A quantum dot of 16 unit cubes in two layers

Layer 1:
A B C D
E F G ·
H I J ·

Layer 2:
· · · ·
K L M ·
N O P ·

Layers are stacked along z, with x to the right and y up the page. Bound the lowest eigenvalue λ of the continuum −∇² in the union of A to P, with ψ = 0 on its surface. Which shared faces matter most to the lower bound?

Bounds are rounded outwards (lower ones down, upper ones up). Gaps and losses come from the printed bounds.

Enlarging the dot lowers λ, so the enclosing 4×3×2 box gives λ ≥ π²(1/16 + 1/9 + 1/4) ≥ 4.180. The ball of the same volume 16, with a radius just under 1.5632, lies lower too (Faber–Krahn), so λ ≥ π²/1.5632² ≥ 4.038. Along a wall-to-wall chord of length ℓ, the kinetic energy is at least π²/ℓ² per unit probability. Summed over the axis-parallel chords through a point, 1/ℓ² is 1/9 + 1/9 + 1/4 = 17/36 in E, F, G, H, I and J; 1/9 + 1/4 + 1/4 = 11/18 in K, L, M, N, O and P; 1/16 + 1/9 + 1 = 169/144 in A, B and C; 1/16 + 1 + 1 = 33/16 in D. So λ ≥ 17π²/36 ≥ 4.660.

A plane section, which costs at least its own lowest level (certified separately), can replace two of the chords. Each cube then pays for its section and for the chord normal to it.

normal | sections and their lower bounds | a cheapest cube | λ ≥
x | AEHKN, BFILO, CGJMP 4.69; D 19.73 | A: 4.69 + π²/16 | 5.30
y | EFGKLM, HIJNOP 3.56; ABCD 10.48 | E: 3.56 + π²/9 | 4.65
z | ABCDEFGHIJ 2.17; KLMNOP 3.56 | E: 2.17 + π²/4 | 4.63

The inscribed 3×2×2 box EFGHIJKLMNOP gives λ ≤ 11π²/18 ≤ 6.032. A better trial state mixes the normalized ground states of two boxes, each extended by zero: u₁ on EFGHIJKLMNOP (3×2×2, level 6.032) and u₂ on ABCEFGHIJ (3×3×1, level 12.07). Where they overlap, (∫uᵢuⱼ, ∫∇uᵢ·∇uⱼ) is (0.486, 2.27) for u₁u₂. These are rounded to the safe side, and ψ = 10u₁ + u₂ has ∫ψ² ≥ 110.72 and ∫|∇ψ|² ≤ 660.67, so λ ≤ 5.968.

Hersch's method gives each shared face its own number p, and adds p∫ψ² over that face to the energy on one side and −p∫ψ² on the other, which changes nothing in total. Each cube then separates into intervals with these Robin coefficients at their ends (∞ at walls), and λ is at least the lowest cube's level. The table gives each interval's two coefficients and its ground state, with rounded constants and coordinates measured within the cube, and adds up the exact levels, each rounded down.

cube | x ends: ground state | y | z | level ≥
A | (∞, −0.61): sin(1.04x) | (−2.34, ∞): sinh(2.29(1−y)) | (∞, ∞): sin(πz) | 1.08 − 5.26 + 9.86 = 5.68
B | (0.61, 0.63): cos(1.06x − 0.52) | (−2.35, ∞): sinh(2.30(1−y)) | (∞, ∞): sin(πz) | 1.12 − 5.31 + 9.86 = 5.67
C | (−0.63, 3.75): sin(0.605(1−x) + 0.16) | (−2.19, ∞): sinh(2.13(1−y)) | (∞, ∞): sin(πz) | 0.36 − 4.54 + 9.86 = 5.68
D | (−3.75, ∞): sinh(3.75(1−x)) | (∞, ∞): sin(πy) | (∞, ∞): sin(πz) | −14.04 + 9.86 + 9.86 = 5.68
E | (∞, −0.6): sin(1.05x) | (0.15, 2.34): sin(1.21(1−y) + 0.48) | (∞, 0.33): sin(1.76z) | 1.10 + 1.47 + 3.08 = 5.65
F | (0.6, 0.59): cos(1.04x − 0.52) | (0.16, 2.35): sin(1.22(1−y) + 0.48) | (∞, 0.34): sin(1.76z) | 1.08 + 1.49 + 3.10 = 5.67
G | (−0.59, ∞): sin(1.06(1−x)) | (0.15, 2.19): sin(1.20(1−y) + 0.50) | (∞, 0.34): sin(1.76z) | 1.13 + 1.42 + 3.10 = 5.65
H | (∞, −0.61): sin(1.04x) | (∞, −0.15): sin(1.47y) | (∞, −0.02): sin(1.56z) | 1.08 + 2.15 + 2.42 = 5.65
I | (0.61, 0.61): cos(1.05x − 0.53) | (∞, −0.16): sin(1.46y) | (∞, −0.02): sin(1.56z) | 1.10 + 2.13 + 2.42 = 5.65
J | (−0.61, ∞): sin(1.04(1−x)) | (∞, −0.15): sin(1.47y) | (∞, −0.02): sin(1.56z) | 1.08 + 2.15 + 2.42 = 5.65
K | (∞, −0.61): sin(1.04x) | (0.19, ∞): sin(1.68(1−y)) | (−0.33, ∞): sin(1.33(1−z)) | 1.08 + 2.83 + 1.76 = 5.67
L | (0.61, 0.6): cos(1.05x − 0.53) | (0.19, ∞): sin(1.68(1−y)) | (−0.34, ∞): sin(1.32(1−z)) | 1.09 + 2.83 + 1.73 = 5.65
M | (−0.6, ∞): sin(1.05(1−x)) | (0.19, ∞): sin(1.68(1−y)) | (−0.34, ∞): sin(1.32(1−z)) | 1.10 + 2.83 + 1.73 = 5.66
N | (∞, −0.6): sin(1.05x) | (∞, −0.19): sin(1.44y) | (0.02, ∞): sin(1.58(1−z)) | 1.10 + 2.07 + 2.50 = 5.67
O | (0.6, 0.6): cos(1.04x − 0.52) | (∞, −0.19): sin(1.44y) | (0.02, ∞): sin(1.58(1−z)) | 1.08 + 2.07 + 2.50 = 5.65
P | (−0.6, ∞): sin(1.05(1−x)) | (∞, −0.19): sin(1.44y) | (0.02, ∞): sin(1.58(1−z)) | 1.10 + 2.07 + 2.50 = 5.67

Hence λ ≥ 5.65, set by E, G, H, I, J, L and O, which beats the planes' 5.30. Subdividing tightens this. Each row below uses the optimal p on its grid for the lower bound, and Rayleigh–Ritz with piecewise triquadratic functions for the upper one. Graded parts grow as 1:3:5 from both ends.

parts per side | numbers p | functions | lower | upper | gap/upper | time
1 | 26 | 57 | 5.67 | 5.87 | 3.4% | 9 ms
2 equal | 296 | 707 | 5.721 | 5.813 | 1.6% | 40 ms
4 equal | 2720 | 6855 | 5.760 | 5.803 | 0.74% | 0.6 s
4 graded | 2720 | 6855 | 5.771 | 5.801 | 0.52% | 0.7 s
6 graded | 9576 | 24587 | 5.783 | 5.799 | 0.28% | 8.4 s

The undivided cubes give 5.673 with optimal p. Here one face at a time is held at p = 0, a plain Neumann cut, and the others are re-optimized.

face | size of its best p | λ ≥ | loss
B–F | 2.35 | 5.393 | 0.280
A–E | 2.34 | 5.585 | 0.088
C–G | 2.20 | 5.587 | 0.086
E–F | 0.60 | 5.612 | 0.061
F–G | 0.59 | 5.613 | 0.060
F–L | 0.34 | 5.629 | 0.044
K–L | 0.61 | 5.631 | 0.042
L–M | 0.60 | 5.632 | 0.041
N–O or H–I | 0.61 | 5.637 | 0.036
I–J or O–P | 0.60 | 5.637 | 0.036
G–M | 0.35 | 5.660 | 0.013
E–K | 0.34 | 5.661 | 0.012
L–O | 0.19 | 5.662 | 0.011
F–I | 0.16 | 5.666 | 0.007

No other face costs more than the last row. The largest p, 3.75 at C–D, isn't the most needed: its two cubes hold 0.2% of the best trial state, and those of B–F hold 19%.